Gap of an XYZ ferromagnet at its factorizing field on the honeycomb bilayer

Spins ½ sit on the honeycomb bilayer (each site has 3 in-plane bonds and 1 interlayer bond). H sums a term h over the bonds: P + Q on in-plane bonds and 2P + 2Q on interlayer bonds, where P projects on |↑↑⟩ − 2|↓↓⟩ and Q on the singlet. Bound the least nonzero level Δ in the limit of large tori.

All bounds are rounded outwards (lower ones down, upper ones up). The percentage width comes from the printed bounds.

In Pauli matrices, h = 1/2 − (9/20)XX′ − (1/20)YY′ − (3/20)(Z + Z′) on in-plane bonds and h = 1 − (9/10)XX′ − (1/10)YY′ − (3/10)(Z + Z′) on interlayer bonds. The two uniform products of |↑⟩ ± (√2/2)|↓⟩ have zero energy, and overlap by 1/3 per site. This H also governs the second moments of a random circuit of Haar gates on sites of dimension 3.

Upper bounds. Call one ground state's spin 0 and the orthogonal spin 1. Then h on in-plane bonds gives 01 the energy 9/10 and 11 the energy 1/5, with amplitude −1/10 for 01 ↔ 10 and −√2/5 for 01 ↔ 11; h on interlayer bonds gives 01 the energy 9/5 and 11 the energy 2/5, with amplitude −1/5 for 01 ↔ 10 and −2√2/5 for 01 ↔ 11. Waves of a few flips become orthogonal to both ground states on large tori. One flip spread evenly over all sites costs 3 × 4/5 + 1 × 8/5 = 4. The normalized uniform waves of one flip, two on in-plane bonds and two on interlayer bonds have the matrix [[4,−2√3/5,−4/5], [−2√3/5,37/5,0], [−4/5,0,29/5]], whose lowest level gives Δ ≤ 3.59. Bloch waves of all configurations within 1, 2, 3 moves of one flip (12, 54, 275 per cell, 0.07 s) give 3.59, 3.54, 3.53, and 80.8% of the best one's weight is on single flips. Allowing up to 4 moves gains nothing in the first 3 digits.

Lower bounds come from H² ≥ γH. In H², products of disjoint bonds are ≥ 0, and adjacent ones obey {h,h′} ≥ −c(h + h′), with c set by the worse parity sector of three spins:
in-plane then in-plane, on ↑↑↑, ↓↓↑, ↓↑↓, ↑↓↓: h + h′ = [[4,−4,0,−4], [−4,13,−5,0], [0,−5,10,−5], [−4,0,−5,13]]/10, {h,h′} = [[8,−28,40,−28], [−28,80,−65,41], [40,−65,50,−65], [−28,41,−65,80]]/100, c = 3/10
in-plane then interlayer, on ↑↑↑, ↓↓↑, ↓↑↓, ↑↓↓: h + h′ = [[6,−4,0,−8], [−4,18,−10,0], [0,−10,15,−5], [−8,0,−5,21]]/10, {h,h′} = [[8,−28,40,−28], [−28,80,−65,41], [40,−65,50,−65], [−28,41,−65,80]]/50, c = 3√2/10 ≤ 0.425
Also h² = h on in-plane bonds and h² = 2h on interlayer bonds. So the weakest bonds, the in-plane ones, are left with γ = 1 − 4 × 0.3 − 2 × 0.425 ≈ −1.1, which proves nothing.

Knabe's argument squares the star of bonds at each site, which counts each adjacent pair once and each h² twice. The star of 4 has gap ≥ 0.804. Then the weakest bonds, the interlayer ones, are left with γ = 0.804 + 0.804 − 2 ≈ −0.39, which proves nothing.
The squares of bonds have gap (15 − √61)/5 ≥ 1.437. Square each instead, correct the count of h², and pay c for the adjacent pairs left over. Then the weakest bonds, the in-plane ones, are left with γ = 1 × 1.437 − 4 × 0.3, and Δ ≥ 0.237.

A semidefinite program instead splits H² − γH, sharing out its nearby products and each P and Q among clusters so that every cluster's operator is ≥ 0:
clusters added | shapes so far | unknown weights | Δ ≥ | seconds
three connected sites | 2 | 6 | fails (≈ −0.94) | 0.01
a site with its neighbours and all their mutual bonds | 3 | 12 | 0.566 | 0.05
loops of 4 and 6 sites | 5 | 24 | 1.53 | 0.09
all connected sets of 4 | 11 | 60 | 1.53 | 0.1
all connected sets of 5 | 25 | 236 | 1.67 | 0.4
two loops with a common bond, up to 7 sites | 26 | 250 | 1.76 | 0.5
Without the products of disjoint bonds, the last row would give 0.566.

So 1.76 ≤ Δ ≤ 3.53, a width of 50% of the upper bound.